From density inequalities to an energy bound: Ra¹⁵⁺

The radium ion Ra¹⁵⁺ has 73 electrons and a fixed nucleus, with H = Σᵢ(−½∇ᵢ² − 88/rᵢ) + W (continuum, nonrelativistic, atomic units), where W sums 1/rᵢⱼ over 2628 pairs. A state with density ρ has kinetic energy T ≥ K∫ρ^(5/3) with K = 2.235 (Lieb–Thirring, with Frank, Hundertmark, Jex and Nam's constant), and ⟨W⟩ ≥ D(ρ) − C∫ρ^(4/3) with C = 1.68 (Lieb–Oxford), where D is the Hartree energy. Use them to bound Ra¹⁵⁺'s lowest energy E.

Bounds are rounded outwards (lower ones down, upper ones up). Gaps and percentages come from the printed numbers.

The Hartree–Fock determinant [Xe] 4f¹⁴ 5d⁵ ⁶S gives E ≤ −23025. It has T = 23025 against K∫ρ^(5/3) = 17119, and a repulsion 392 below its Hartree energy against the allowance C∫ρ^(4/3) = 858 (ρ spherically averaged). So Lieb–Thirring gives away 5906, or 26% of T, and Lieb–Oxford 466.

Without W, Lieb–Thirring gives E ≥ −1.471 × 88² × 73^(1/3) ≥ −47609, where the exact shells give −88²(2/2 + 8/8 + 18/18 + 32/32 + 13/50) ≥ −32990. To keep W, use D(ρ) ≥ ∫Vρ − D(σ), which drops D(ρ − σ) ≥ 0. Here σ is a sum of Gaussians of charges q and radii a, with the potential V = Σq erf(r/a)/r. Then E ≥ 73μ − D(σ) + ∫min[Kρ^(5/3) − Cρ^(4/3) − (88/r − V + μ)ρ], minimized over ρ at each point. With (q, a) = (1.5, 0.0081), (8.2, 0.039), (24.5, 0.12), (38.5, 0.36) and μ = −16, E ≥ −35073. That is still 2083 below the bare shells.

Instead, apply Lieb–Thirring only to a share ε of T, just to tame the concave term, and keep the rest exact. As f(ρ) = εKρ^(5/3) − Cρ^(4/3) ≥ −C²ρ/(4εK), that costs about εT + 73C²/(4εK) = 23025ε + 23.0/ε, which suggests ε ≈ 0.032. The full bound is best at ε = 0.031, which leaves 73 electrons in h = −0.4845∇² − 88/r + V − C²/(0.124K), a shift of about 10.2. Then (q, a) = (1.2, 0.0096), (4.9, 0.038), (14.4, 0.1), (33.1, 0.28), (19.3, 0.66) gives D(σ) ≤ 8325.78 (the unrounded sum of self-energies near 59.8, 252, 827, 1561, 225 and cross terms near 169, 194, 160, 39.6, 744, 648, 161, 1809, 470, 1005) and, per electron, the lower bounds 1s² −3463.77, 2s² −606.55, 2p⁶ −585.69, 3s² −163.43, 3p⁶ −153.48, 3d¹⁰ −134.88, 4s² −53.51, 4p⁶ −49.07, 4d¹⁰ −40.85, 4f¹⁴ −29.65, 5s² −25.80, 5p⁶ −24.11, 5d⁵ −21.18, so E ≥ −15778.52 − 8325.78 ≥ −24105.

A better line under f is a tangent to its convex envelope g, taken at the local value of σ: f(ρ) ≥ g(σ) + g′(σ)(ρ − σ). For ε = 0.045, g = f above ρ = (C/(2εK))³ = 583, where the determinant has about 20 electrons. Now h = −0.4775∇² − 88/r + V + g′(σ), with (q, a) = (0.19, 0.0052), (1.2, 0.012), (5.4, 0.04), (15.3, 0.11), (31.4, 0.28), (19.7, 0.66). The tables give its terms at a few radii (adding V's parts as rounded), and then its filled levels beside the unscreened ones.

r | σ | V | g′(σ)
0.01 | 84800 | 19 + 91 + 149 + 157 + 126 + 34 = 576 | 225
0.03 | 11100 | 6 + 40 + 128 + 153 + 126 + 34 = 487 | 33.4
0.1 | 1170 | 2 + 12 + 54 + 123 + 121 + 33 = 345 | −4.99
0.3 | 92.7 | 0.6 + 4.0 + 18.0 + 51.0 + 91.1 + 31.5 = 196.2 | −7.02
1 | 1.24 | 0.2 + 1.2 + 5.4 + 15.3 + 31.4 + 19.1 = 72.6 | −7.02

subshell | electrons | −88²/(1.91n²) | determinant's orbital energy | level ≥
1s | 2 | −4054 | −3399 | −3334.61
2s | 2 | −1014 | −598 | −590.04
2p | 6 | −1014 | −577 | −571.48
3s | 2 | −450 | −158 | −157.51
3p | 6 | −450 | −148 | −148.47
3d | 10 | −450 | −129 | −131.74
4s | 2 | −253 | −47.1 | −49.78
4p | 6 | −253 | −42.4 | −45.59
4d | 10 | −253 | −33.9 | −37.75
4f | 14 | −253 | −22.2 | −26.61
5s | 2 | −162 | −17.2 | −22.38
5p | 6 | −162 | −15.3 | −20.76
5d | 5 | −162 | −12.3 | −17.91

With D(σ) ≤ 8431.20 (the unrounded sum of self-energies near 2.77, 47.9, 291, 849, 1405, 235 and cross terms near 19.7, 28.7, 29.8, 24.0, 6.40, 175, 187, 152, 40.4, 796, 676, 182, 1802, 508, 974) and ∫[σg′(σ) − g(σ)] ≤ 288.35, E ≥ −15183.43 − 8431.20 − 288.35 ≥ −23903. Other shares, with σ refitted, give:

ε | constant shift: E ≥ | tangent: E ≥ | gain
0.01 | −25170 | −25166 | 4
0.02 | −24251 | −24200 | 51
0.09 | −25132 | −24083 | 1049
0.2 | −28411 | −24790 | 3621

Evaluating each step in the determinant splits the gap (uncertified):

step | constant, ε = 0.031 | tangent, ε = 0.045
Lieb–Oxford | 466 | 466
Lieb–Thirring on εT | 183 | 266
replacing f by a line | 416 | 136
D(ρ − σ) | 1 | 2
the rest (orbital relaxation, mesh and rounding) | 14 | 8

The pointwise, constant and tangent bounds miss the determinant by 52%, 4.7% and 3.8% of its energy. In the last, Lieb–Oxford causes 53% of the gap. The bound −23903 closes 91% of the bare shells' gap. Onsager's smearing, which needs no share of T, gives the best bound, E ≥ −23403. The pointwise, constant and tangent bounds took 0.3, 0.9 and 6 seconds, but the constant one started from the σ of Onsager's bound, which took 5.